A triangle in the magnetic field B = 3

The vertices are (0, 0), (5, 0) and (2, 2). Bound the lowest eigenvalue λ₁ of the continuum (−i∇ − A)², with curl A = B and hard walls.

Bounds, including that on |A|, are rounded outwards (lower ones down, upper ones up). Percentages come from the printed bounds.

The flux is 3×5/2π = 2.39 quanta. Take A = B(−0.8y + 0.7, 0.2x − 0.5).

corner | A/B | squared
(0, 0) | (0.7, −0.5) | 0.74
(5, 0) | (0.7, 0.5) | 0.74
(2, 2) | (−0.9, −0.1) | 0.82

So |A| ≤ 0.906B, and by the triangle inequality no √λₙ moves faster than 0.906 per unit of B. If the bound so carried for level n exceeds Ritz value n − 1, Lehmann–Goerisch restores tight lower bounds below n. Each step thus spends at least one level. At B = 0, where Lehmann–Goerisch starts the chain from Liu's bound on a higher level, 5.3511 ≤ λ₁ ≤ 5.3512. Each row carries one bound to the next field, checks it against the Ritz value below it, and encloses λ₁ there.

at the old B | new B | carried bound | Ritz | λ₁
λ₁₇ ≥ 57.75 | 0.2 | (√57.75 − 0.1812)² ≥ 55.02 | λ₁₆ ≤ 54.32 | 5.353 to 5.354
λ₁₆ ≥ 53.91 | 0.38 | (√53.91 − 0.16308)² ≥ 51.54 | λ₁₅ ≤ 50.96 | 5.359 to 5.360
λ₁₅ ≥ 50.55 | 0.42 | (√50.55 − 0.03624)² ≥ 50.03 | λ₁₄ ≤ 49.47 | 5.361 to 5.362
λ₁₄ ≥ 49.09 | 0.62 | (√49.09 − 0.1812)² ≥ 46.58 | λ₁₃ ≤ 46.10 | 5.373 to 5.374
λ₁₃ ≥ 45.85 | 0.82 | (√45.85 − 0.1812)² ≥ 43.42 | λ₁₂ ≤ 43.07 | 5.390 to 5.391
λ₁₂ ≥ 42.81 | 1.08 | (√42.81 − 0.23556)² ≥ 39.78 | λ₁₁ ≤ 39.59 | 5.419 to 5.420
λ₁₁ ≥ 39.22 | 1.28 | (√39.22 − 0.1812)² ≥ 36.98 | λ₁₀ ≤ 36.65 | 5.447 to 5.448
λ₁₀ ≥ 36.54 | 1.54 | (√36.54 − 0.23556)² ≥ 33.74 | λ₉ ≤ 33.50 | 5.490 to 5.491
λ₉ ≥ 33.39 | 1.86 | (√33.39 − 0.28992)² ≥ 30.12 | λ₈ ≤ 29.96 | 5.553 to 5.554
λ₈ ≥ 29.86 | 2.06 | (√29.86 − 0.1812)² ≥ 27.91 | λ₇ ≤ 27.78 | 5.599 to 5.600
λ₇ ≥ 27.73 | 2.44 | (√27.73 − 0.34428)² ≥ 24.22 | λ₆ ≤ 24.01 | 5.698 to 5.699
λ₆ ≥ 23.98 | 2.88 | (√23.98 − 0.39864)² ≥ 20.23 | λ₅ ≤ 20.15 | 5.832 to 5.833
λ₅ ≥ 20.12 | 3 | (√20.12 − 0.10872)² ≥ 19.15 | λ₄ ≤ 17.70 | 5.87327 to 5.87328

After 13 steps with 526 quintic functions (2.9 s), 5.87327 ≤ λ₁ ≤ 5.87328, a width of 0.0019% of the magnetic shift, which is about 5.87328 − 5.3511 = 0.52218. Also 9.769 ≤ λ₂ ≤ 9.770 and 13.71 ≤ λ₃ ≤ 13.72. The Landau bound λ₁ ≥ B reaches 51% of λ₁, and the diamagnetic bound, which is the field-free 5.3511, reaches 91%. Uncertified, the field-free state has the position covariance C ≈ [0.206, −0.0064; −0.0064, 0.0928], so its shift B² det C/tr C ≈ 0.575 in the best linear gauge is 1.10 times the true one.